Temple and Schur bounds for Fe₄ as a sulfide-bridged cubane

Sites 1, 2, 3 are Fe²⁺ (s = 2); site 4 is Fe³⁺ (s = 5/2). H = Σ J Sᵢ·Sⱼ over 6 bonds (model values, cm⁻¹):
J = 250 on 1–4, 3–4
J = 220 on 2–4
J = 50 on 1–2, 1–3, 2–3
Bound E(S), the lowest energy of total spin S, and find the ground state's spin.

Bounds are rounded outwards (lower ones down, upper ones up), and the squared elements w and the terms of Schur's sum are rounded up. Errors and differences come from the printed numbers.

With S(…) summing spins, H is H₀ = 50 S₁·S₃ + 50 S(1,3)·S₂ + 250 S(1,2,3)·S₄ plus V = −30 S₂·S₄. If S(1,3) and S(1,2,3) have spins a and b, H₀ has Kambe's levels ε = −100 b(b+1) + 125 S(S+1) − 1543.75. Also −30 S₂·S₄ ≥ −30×2×(5/2) = −150.

By Weyl, a sector's nth level is at least its nth ε − 150; ρ is this bound for n = 2. Its first Kambe state has ⟨H⟩ = η ≥ E, where each bond of V adds J × projection factors × the dot product of the groups it joins. V's squared elements w to other states follow from 6j symbols, and only nonzero ones are listed. Temple gives E ≥ η − Σw/(ρ − η) if η < ρ. The Schur complement gives E ≥ L if L < ρ and Σ w/(ε − 150 − L) ≤ η − L.

S = 7/2, 18 multiplets: (a, b) = (4, 6) at ε = −3775, (3, 5) at −2575, (4, 5) at −2575, (2, 4) at −1575, …
  η = −3775 − 30×(1/3)×(−35/2) = −3600, and ρ = −2725.
  To (4, 5) at −2575: w = 30²×455/198 < 2069
  Temple: E ≥ −3600 − 2069/875 ≥ −3602.37.
  Schur: L = −3602.36 works, as 2069/877.36 ≤ 2.359 ≤ 2.36.

S = 5/2, 18 multiplets: (a, b) = (3, 5) at ε = −3450, (4, 5) at −3450, (2, 4) at −2450, (3, 4) at −2450, …
  η = −3450 − 30×(2/5)×(−15) = −3270. The lowest ε is degenerate, so Weyl's E ≥ −3600 stands.

Diagonalization certifies −3601.85381 ≤ E(7/2) ≤ −3601.85380. Errors from that upper end, relative to η − E ≈ −3600 + 3601.8538 = 1.8538, with Schur and Ritz keeping the lowest Kambe states exactly:
  Weyl: ≥ −3925 (17432%)
  Temple: ≥ −3602.37 (28%)
  1 state: ≥ −3602.36 (27%), ≤ −3600 (100%)
  3 states: ≥ −3601.85431 (0.028%), ≤ −3601.8484 (0.29%)
  6 states: ≥ −3601.85381 (<0.01%), ≤ −3601.85379 (<0.01%)
Second-order perturbation theory, −3600 − 2069/1200 ≈ −3601.72, is too high by 7.2% of η − E.

For other spins Weyl gives E(3/2) ≥ −3225 from (2, 4), E(1/2) ≥ −2800 from (1, 3), E(9/2) ≥ −2800 from (4, 6), and no less for the rest. So S = 7/2 is lowest, by between −3600 + 3601.8538 = 1.8538 and −3270 + 3601.85381 = 331.85381 cm⁻¹.